TM gap above band 2 of a centred rectangular photonic crystal of round rods, with plane group cm

Light in the plane of an infinite crystal obeys −∇²E = (2πν)² εE, for the field perpendicular to the plane, where ν is 1 over the vacuum wavelength. The cell is spanned by perpendicular vectors of lengths 1 and 1.25, with the extra translation (1/2, 1/2). With centres in fractional coordinates, ε = 16 in a disc of radius 0.05 centred at (0, 0.4); ε = 16 in a disc of radius 0.08 centred at (0, 0.8); and ε = 1 elsewhere. Bound max ν₂(k) and min ν₃(k) over the Brillouin zone.

Bounds, including that on |k|, are rounded outwards (lower ones down, upper ones up). So are the percentages that bound gap/midgap, which come from the printed bounds on ν.

Wave vectors are listed in the reciprocal basis, so exp(2πi G·r) is periodic for integers G = (h, j) with h + j even, and |G|² = h² + 0.64j². The discs fill f = 2×π×0.05²/1.25 ≈ 0.01257 and 2×π×0.08²/1.25 ≈ 0.03217 of the cell. So ε has mean 1.671 and Fourier coefficients 15 × Σ f F S, where F = 2J₁(x)/x at x = 2π|G| × radius, and S is the mean of exp(−2πi G·r) over the centres. These are the first few, with each entry calculated from unrounded values:

G | G² | x | F | S | coefficient
(1, 1) | 1.64 | 0.40, 0.64 | 0.980, 0.949 | −0.809 − 0.588i, 0.309 + 0.951i | −0.008 + 0.327i
(0, 2) | 2.56 | 0.50, 0.80 | 0.969, 0.921 | 0.309 + 0.951i, −0.809 + 0.588i | −0.303 + 0.435i
(2, 0) | 4 | 0.63, 1.01 | 0.951, 0.879 | 1, 1 | 0.603
(2, 2) | 6.56 | 0.80, 1.29 | 0.921, 0.807 | 0.309 + 0.951i, −0.809 + 0.588i | −0.261 + 0.394i
(1, 3) | 6.76 | 0.82, 1.31 | 0.919, 0.801 | 0.309 − 0.951i, −0.809 − 0.588i | −0.259 − 0.392i
(3, 1) | 9.64 | 0.98, 1.56 | 0.886, 0.725 | −0.809 − 0.588i, 0.309 + 0.951i | −0.027 + 0.235i
(0, 4) | 10.24 | 1.01, 1.61 | 0.879, 0.710 | −0.809 + 0.588i, 0.309 − 0.951i | −0.028 − 0.228i

Write [g] for a function's matrix in the kept plane waves. Ritz's method, with [ε], gives upper bounds. By Cauchy–Schwarz, multiplication by a positive g is at least the operator that is [1/g]⁻¹ on those waves and 0 on the rest. Apply that to g = c − ε, with a constant c > 16. The omitted waves then decouple and see ε = c. So replacing [ε] by c − [1/g]⁻¹ gives lower bounds, so long as each omitted wave has |k + G|² ≥ cν².

For example, at k = (1/2, 1/2) keep the two waves with |k + G|² = 0.41, the next having 1.69. The better standing wave puts 0.04474 + 0.02181 of its square in the discs, so its Ritz value is ν² ≈ 0.41/(0.06655×16 + 0.93345×1), and ν₁ ≤ 0.453. For ν = 0.291, c ≈ 19.957, and the replacement's larger eigenvalue is c − 1/(0.06655×0.252717 + 0.93345×0.0527510) ≈ 4.8190, at most |k|²/ν² ≈ 4.8417. So ν₁ ≥ 0.291 there.

Symmetry and time reversal leave 1/4 of the zone, a quadrilateral with corners Γ = (0, 0), (0, 1), (41/50, 0) and (9/50, 1). There |k| ≤ 0.820, so c = (least omitted |G| − 0.820)²/1.02², rounded down, serves up to ν = 1.02. Where a coarse search puts the edges:

waves | next G² | c | ν₂ at Γ | ν₃ at (41/50, 0) | time
17 | 9.64 | 5.01 | ≤ 0.673, no lower bound | ≤ 0.803, no lower bound | 4 ms
41 | 23.04 | 15.2 | ≤ 0.635, no lower bound | ≤ 0.801, no lower bound | 7 ms
131 | 66.56 | 51.7 | [0.611, 0.623] | [0.7926, 0.7962] | 78 ms
349 | 179.84 | 152 | [0.6194, 0.6217] | [0.79513, 0.79577] | 1.0 s

With 349 waves, the symmetry points and corners have:

k | vacuum ν² | ν₂ | ν₃
Γ | 0, 41/25 (×4) | [0.619, 0.622] | [0.951, 0.954]
(1/2, 1/2) | 0.41 (×2), 1.69 (×2) | [0.517, 0.519] | [0.875, 0.878]
(0, 1) | 16/25 (×2), 1 (×2) | [0.607, 0.610] | [0.798, 0.800]
(41/50, 0) | 0.67 (×3) | [0.592, 0.595] | [0.795, 0.796]

The quadratic form is convex in k. So on a triangle, the top Ritz value in the centre's two lowest states is greatest at a corner, and bounds ν₂ from above. Five triangles give ν₂ ≤ 0.6950:

corners | its ν there
Γ, (0, 1), (9/50, 1) | 0.6950, 0.6554, 0.6573
Γ, (41/100, 0), (1/2, 1/2) | 0.6753, 0.5969, 0.5908
Γ, (1/2, 1/2), (9/100, 1/2) | 0.6763, 0.5897, 0.6071
(9/100, 1/2), (1/2, 1/2), (9/50, 1) | 0.6330, 0.5367, 0.6368
(41/100, 0), (41/50, 0), (1/2, 1/2) | 0.6183, 0.6316, 0.5457

For ν₃, take the lower-bound form, replace it by its tangent in k at the centre, and add a large penalty, of rank two, on its own two lowest states there. The least eigenvalue is then at most ν₃², and concave in k, so it's least at a corner. Five triangles give ν₃ ≥ 0.7079:

corners | its ν there
Γ, (0, 1), (9/50, 1) | 0.8309, 0.7163, 0.7079
Γ, (41/100, 0), (1/2, 1/2) | 0.9146, 0.8655, 0.7848
Γ, (1/2, 1/2), (9/100, 1/2) | 0.9130, 0.7891, 0.8879
(9/100, 1/2), (1/2, 1/2), (9/50, 1) | 0.8713, 0.8352, 0.7131
(41/100, 0), (41/50, 0), (1/2, 1/2) | 0.8464, 0.7295, 0.8311

Now bisect the worst cell repeatedly, each half keeping its parent's bound if that is better.

triangles | max ν₂ ≤ | min ν₃ ≥ | gap/midgap ≥ | time
2 + 2 | 0.7288 | 0.5478 | not proved | 0.8 s
5 + 5 | 0.6950 | 0.7079 | 1.8% | 2.4 s
20 + 20 | 0.6316 | 0.7790 | 20.8% | 10 s
80 + 80 | 0.6217 | 0.7949 | 24.4% | 33 s

So 0.6217 < ν < 0.7949 has no TM mode. Conversely ν₂ ≥ 0.6194 at Γ and ν₃ ≤ 0.79577 at (41/50, 0), which encloses both edges and limits the ratio to 25.0%. Before rounding, the cutoff's uncertainty in those two levels makes up 95% of the enclosures' combined width. Those two Ritz states hold 81% and 9.7% of their electric energy where ε = 16.

TE modes fill this gap: band 1 runs from 0 at Γ to above 0.747 at (41/50, 0) and band 2 runs from below 0.626 at (1/2, 1/2) to above 1.019 at Γ.

With 143 waves and other sizes:

radius | max ν₂ | min ν₃
0.035, 0.065 | [0.687, 0.714] | [0.808, 0.812]
0.045, 0.075 | [0.632, 0.651] | [0.798, 0.803]
0.055, 0.085 | [0.582, 0.597] | [0.781, 0.788]
0.065, 0.095 | [0.539, 0.552] | [0.754, 0.765]

Raising ε anywhere lowers every frequency, so 0.714 < ν < 0.754 stays free of TM modes even if each radius errs independently by up to 0.015.